Delsarte–Yudin bounds for 56 axes on ℝP⁷ with the frame potential (1 − r²)⁶

N = 56 undirected axes in ℝ⁸ act as classical particles. Two at an angle θ have the distance r = sin θ. The energy E sums (1 − r²)⁶ over all 1540 pairs, and E₀ is its minimum.

Bounds are rounded outwards (lower ones down, upper ones up). Gaps come from the printed bounds, and shares of the gap are rounded so that they add up.

With t = cos²θ, a pair has f(t) = t⁶. The zonal polynomials of ℝP⁷ are P₁ = (8t − 1)/7, P₂ = (40t² − 20t + 1)/21, P₃ = (896t³ − 840t² + 180t − 5)/231, P₄ = (3840t⁴ − 5376t³ + 2240t² − 280t + 5)/429, … By the addition theorem, each structure factor S_k = 1 + (1/28) Σ_pairs P_k(t) is a sum of squares. For h = Σ c_k P_k,
E = 1568 c₀ − 28 h(1) + Σ_pairs (f − h) + 28 Σ_(k≥1) c_k S_k,
so E₀ ≥ 1568 c₀ − 28 h(1) if h ≤ f and c₁, c₂, … ≥ 0.

Where should h touch f? The uniform moments are ⟨t^j⟩ = 1/8, 3/80, 1/64, … If S₁ to S_m vanished, a particle's 55 partners would have Σ t^j = 56⟨t^j⟩ − 1 = 6, 11/10, −1/8, … up to j = m. Rule m, the Gauss or Radau quadrature for these sums, puts w partners at each root t of a polynomial. As f's derivatives are nonnegative, its Hermite interpolant there is an h ≤ f. Each has c_k ≥ 0, and proves E₀ ≥ 28 Σ w f. The last column is the rule's own 1 + Σ w P_(m+1)(t), which no real configuration can make negative. All entries are calculated from the unrounded t and w.
m | polynomial | t (w) | f(t) | lower bound | S_(m+1)
1 | 55t − 6 | 0.109 (55) | 1.686×10⁻⁶ | 0.0025 | −0.85
2 | t(60t − 11) | 0 (22.27), 0.183 (32.73) | 0, 3.797×10⁻⁵ | 0.0347 | 1.3
At m = 3, 100t² + 55t − 8 has a root outside (0, 1). Rule 2 has S₄ = 1.3, S₅ = 0.60, S₆ = 1.3, S₇ = 0.88, S₈ = 1.0, and nothing negative up to k = 14, so by duality those degrees add nothing.

For an explicit h of degree 2, round the nodes to 0, 0.2, 0.2 (doubled where h is tangent). Calculated unrounded and shown to 7 decimals, f's divided differences are
order 0: 0, 0.000064, 0.000064
order 1: 0.00032, 0.00192
order 2: 0.008
h = 0.00032t + 0.008t(t − 0.2)
= −0.00128t + 0.008t²
= 0.00014 + 0.00238 P₁ + 0.0042 P₂.
Here f − h = t(t − 0.2)² f⁽³⁾(ξ)/6 ≥ 0, h(1) = 0.00672 and E₀ ≥ 0.031.

The best of 1000 numerical descents has, numerically, 56 inequivalent sites, with t from 1×10⁻⁷ to 0.251. Its verified energy gives 0.0347 ≤ E₀ ≤ 0.0592. Relative to the upper bound, the gap is 96% at degree 1 and 41% at 2.

Of the remaining gap of 0.0245, Σ (f − h) supplies 91.2% (all shares are uncertified, and from unrounded values). Here the trial's pairs are assigned to the relaxed optimum's nearest shell in t:
r | partners, relaxed | partners, trial | share of gap
0.904 | 32.7 | 28.39 | 55.7%
1.000 | 22.3 | 26.61 | 35.5%
The S_k supply 8.8%. Forbidding P_k at degree 2 adds the last column to the relative gap. A 0 means zero within the solvers' tolerance.
k | c_k | relaxed S_k | trial S_k | share of gap | loss
1 | 0.00175 | 0 | 0.0043 | 0.9% | 59%
2 | 0.00297 | 0 | 0.023 | 7.9% | 54%

No slack term can exceed the gap, so a ground state has every r ≥ 0.67 (by interval bounds on the last f − h; the trial's least is 0.866) and S₁ ≤ 0.0245/(28c₁) ≤ 0.50.